Moment hierarchy for the mixed-spin (2, 3/2) Heisenberg model on the two-sublattice simple cubic lattice

Spins 2 (A sites) and 3/2 (B sites) sit on the infinite simple cubic lattice. Its 3D cell has two sites (A, B), and B(0,1,0) is B shifted by (0,1,0) cells. Each cell's six bonds are equivalent, with J = 1: A–B, A–B(0,1,0), A–B(0,0,−1), A–B(−1,1,0), A–B(−1,0,−1), A–B(−1,1,−1).
H = Σ J Sᵢ·Sⱼ counts each bond once, with ħ = 1. Bound the ground-state energy per site, e.

Bounds and proved ranges are rounded outwards (lower ends down, upper ends up). Gaps and percentages come from the printed numbers.

Let c be the mean of ⟨S·S⟩ over the bonds. Then e = 3c. Squares give a first bound. Their four-spin terms cancel by S×S = iS, and an unbonded pair is given its extreme S·S.
Let S be B's spin, and L the sum over A, A(0,−1,0), A(0,0,1), A(1,−1,0), A(1,0,1), A(1,−1,1). For U = −13S − 1.5 L + iS×L and V = 19.5 + S·L,
  0 ≤ U†·U + V² = 1014 + 100S·L + 6L².
On average S·L = 6c and L² ≤ 156, so 600c ≥ −1950.
Multiplying by 0.005 gives e ≥ −9.7500.

Any state bounds e from above. These repeat a unit along the given cell vectors, perhaps with commuting or disjoint gates on top, so that interval arithmetic can evaluate them on the infinite lattice.
optimized unit | repeated by | e ≤
two unentangled spins | (1,0,0) (0,1,0) (0,0,1) | −9 + 10⁻⁶
two spins with 6 commuting gates exp(−iθSᶻSᶻ), one a bond, in local axes | (1,0,0) (0,1,0) (0,0,1) | −9.4386
two 7-site clusters | (1,2,1) (1,0,2) (1,−1,−1) | −9.1985
two 7-site clusters joined by seven 2-site gates | (1,2,1) (1,0,2) (1,−1,−1) | −9.2788

The matrix ⟨P†Q⟩ over any list of operators is positive semidefinite in every state. A ground state averaged over symmetries keeps its energy, so entries can be equated under translations and 48 point operations, and many vanish or coincide by spin symmetries and time reversal. Optimizing over the remaining entries, or moments, is a semidefinite program, whose dual certificate is verified in interval arithmetic. Lists are centred on A and B, with 1 included, and reach is the sum of an operator's sites' distances from the centre, in bonds. For example, with A, B, B(0,1,0) as sites 0 to 2, the matrix's real part, summed over components, includes
P \ Q | S₀ | S₁ | S₂ | iS₀×S₁ | iS₀×S₂
S₀ | 6 | c | c | −c | −c
S₁ | c | 15/4 | ⟨S₁·S₂⟩ | c | 0
S₂ | c | ⟨S₁·S₂⟩ | 15/4 | 0 | c
iS₀×S₁ | −c | c | 0 | 45/2 − c − ⟨(S₀·S₁)²⟩ | 6⟨S₁·S₂⟩ − Re⟨(S₀·S₁)(S₀·S₂)⟩
iS₀×S₂ | −c | 0 | c | 6⟨S₁·S₂⟩ − Re⟨(S₀·S₁)(S₀·S₂)⟩ | 45/2 − c − ⟨(S₀·S₂)²⟩

rung | operators added (how many at each centre) | moments | e ≥ | relative gap to −9.4386 | seconds
1 | Sᵢ to reach 1 (7+7) | 5 | −14.2303 | 51% | <0.1
2 | Sᵢ to reach 3 (63+63) | 35 | −14.2303 | 51% | <0.1
3 | Sᵢ·Sⱼ on bonds to reach 5 (114+114) | 121 | −14.2303 | 51% | 0.3
4 | Sᵢ×Sⱼ on bonds to reach 5 (114+114) | 282 | −9.6684 | 2.4% | 2
5 | rank-2 SᵢSⱼ on bonds to reach 5 (114+114) | 282 | −9.6676 | 2.4% | 3
6 | products of spins two steps apart to reach 2 (99+99) | 682 | −9.5563 | 1.2% | 5
7 | three-spin products to reach 2 (60+60) | 750 | −9.5432 | 1.1% | 6
8 | Sᵢ to reach 4 (129+129); Sᵢ·Sⱼ on bonds to reach 7 (264+264); Sᵢ×Sⱼ on bonds to reach 7 (264+264); rank-2 SᵢSⱼ on bonds to reach 7 (264+264) | 1602 | −9.5298 | 0.97% | 39
Rank 2 is the symmetric traceless part of the tensor product, and pairs two steps apart get all three products. Three-spin products live on connected triples, as Sᵢ(Sⱼ·Sₖ) and Sᵢ·(Sⱼ×Sₖ). The levels of a bond require c ≥ −4.5, but rungs 1, 2 and 3 have −4.743, −4.743 and −4.743. Rung 4 has −3.223. Here and below, a list inherits the bound of any list that it contains, where that is higher than its own solve gave.

Starting from rung 7's −9.5432, each group of operators is either dropped or extended by one shell, and the extensions' gains were used to choose rung 8:
operators | e ≥ if dropped | next reach (how many) | moments | e ≥ if extended
Sᵢ | −9.6386 | 4 (129+129) | 954 | −9.5379
Sᵢ·Sⱼ on bonds | −9.5616 | 7 (264+264) | 970 | −9.5431
Sᵢ×Sⱼ on bonds | −9.6841 | 7 (264+264) | 1178 | −9.5341
rank-2 SᵢSⱼ on bonds | −9.5432 | 7 (264+264) | 1398 | −9.5432
products of spins two steps apart | −9.5622 | 4 (513+513) | 1731 | −9.5379
three-spin products | −9.5563 | 3 (180+180) | 1128 | −9.5352
Dropping Sᵢ×Sⱼ on bonds costs most, 0.1409 or 135% of that rung's gap. Of the extensions that were run, that of Sᵢ×Sⱼ on bonds gains most, 0.0091 or 8.7% of that rung's gap.

Rung 8 raises the −9.7500 worked out above to −9.5298, with a separate certificate that isn't printed. So −9.5298 ≤ e ≤ −9.4386, which is 0.4386 to 0.5298 below the unentangled state's −9. Quantum Monte Carlo on 1024 sites at temperature 1/20 gives an uncertified −9.5014 ± 0.0015, 31% of the way from the lower bound to the upper. Minimizing and maximizing a mean under rung 7 and e ≤ −9.4386 bounds it too.
symmetry-averaged mean | rung 8, uncertified | proved range
S·S on A–A(1,0,0) (2 steps) | 3.861 | 3.666 to 3.971
S·S on A–A(1,1,1) (2 steps) | 3.818 | 3.523 to 3.966
S·S on A–B(1,0,0) (3 steps) | −2.840 | −3.043 to −2.562
S·S on A–B(0,−1,0) (3 steps) | −2.822 | −3.001 to −2.554
S·S on A–A(1,1,0) (4 steps) | 3.795 | 3.369 to 3.963